Levels of a shifted logarithmic potential, bounded by its classical partition function

In the continuum in three dimensions, H = −∇² + V(r) (ħ = 1, mass ½), with V(r) = 50 ln(1 + r). Bound the lowest level E for ℓ = 0, 1, 2, 3, 5, 6 and 9, from integrals of the Boltzmann factor e^(−tV). Errors, in brackets, are relative to the kinetic energy.

Bounds are rounded outwards (lower ones down, upper ones up). Errors come from the printed numbers, unless stated otherwise.

Dividing out r^ℓ makes each of these levels a ground state in D = 3 + 2ℓ dimensions. There the classical partition function is Z = cJ/t^(D/2), with J = ∫r^(D−1) e^(−tV) dr and c = 2^(1−D)/Γ(D/2). Golden–Thompson gives e^(−tE) ≤ Z for every t (Symanzik's bound). One can instead bound the kinetic energy by the density's entropy (log-Sobolev), and then use Gibbs' variational principle. That raises the bound to E ≥ (D ln(e/2) − ln Z)/t, which is exact for an oscillator. For comparison, Hardy's inequality gives E ≥ min[V + 0.25(D − 2)²/r²]. From above, ψ = e^(−tV/2) has the energy ⟨V⟩ + 0.25t²⟨V′²⟩, where V′ = 50/(1 + r). Integrals are enclosed in interval arithmetic, and errors are measured from the middle of a validated node count's interval.

For ℓ = 0, D = 3, c = 1/(2√π) and 27.288 < E < 27.289, with a kinetic energy near 7.86.
- Hardy's inequality gives the minimum of V + 0.25/r², at r ≈ 0.23, so E ≥ 15.07 (155%).
- Symanzik, at t = 0.23: J ≈ 0.00235884 and ln Z ≈ −5.11058, so E ≥ 22.21 (65%).
- Log-Sobolev, at t = 0.2: J ≈ 0.0039683, so tE is at least about 0.9206 + 4.3808, and E ≥ 26.50 (10%). Numerically, Gibbs' step causes 84% of the unrounded error.
- The trial state, at t = 0.18: ⟨V⟩ ≈ 21.726 and ⟨V′²⟩ ≈ 1166.7, so E ≤ 31.18 (50%).

The log-Sobolev bound in the other sectors:
ℓ | c | t | J | ln Z | lower
1 | 1/(12√π) | 0.25 | 0.00032819 | −7.6135 | 36.59 (8.1%)
2 | 1/(120√π) | 0.3 | 0.00004163 | −11.233 | 44.60 (7.1%)
3 | 1/(1680√π) | 0.35 | 6.608×10⁻⁶ | −15.202 | 51.32 (6.4%)
5 | 1/(665280√π) | 0.43 | 6.066×10⁻⁷ | −22.810 | 62.32 (5.5%)
6 | 1/(17297280√π) | 0.48 | 1.360×10⁻⁷ | −27.544 | 66.97 (5.1%)
9 | 1/(670442572800√π) | 0.6 | 1.109×10⁻⁸ | −40.757 | 78.66 (4.5%)

The other two lower bounds, the trial state's upper bound, and the true level with its uncertified kinetic energy:
ℓ | Hardy | Symanzik | trial state | E between | ⟨T⟩
1 | 29.2 (80%) | 30.8 (64%) | 41.5 (40%) | 37.423 and 37.424 | 10.3
2 | 39.0 (54%) | 37.8 (64%) | 49.6 (35%) | 45.448 and 45.449 | 12.0
3 | 46.9 (39%) | 43.7 (63%) | 56.4 (32%) | 52.175 and 52.176 | 13.4
5 | 59.1 (27%) | 53.5 (63%) | 67.5 (28%) | 63.158 and 63.159 | 15.3
6 | 64.2 (22%) | 57.7 (63%) | 72.2 (28%) | 67.793 and 67.794 | 16.0
9 | 76.7 (16%) | 68.4 (62%) | 83.9 (25%) | 79.450 and 79.451 | 17.7

Hardy beats Symanzik for ℓ = 2, 3, 5, 6 and 9, but never beats log-Sobolev here.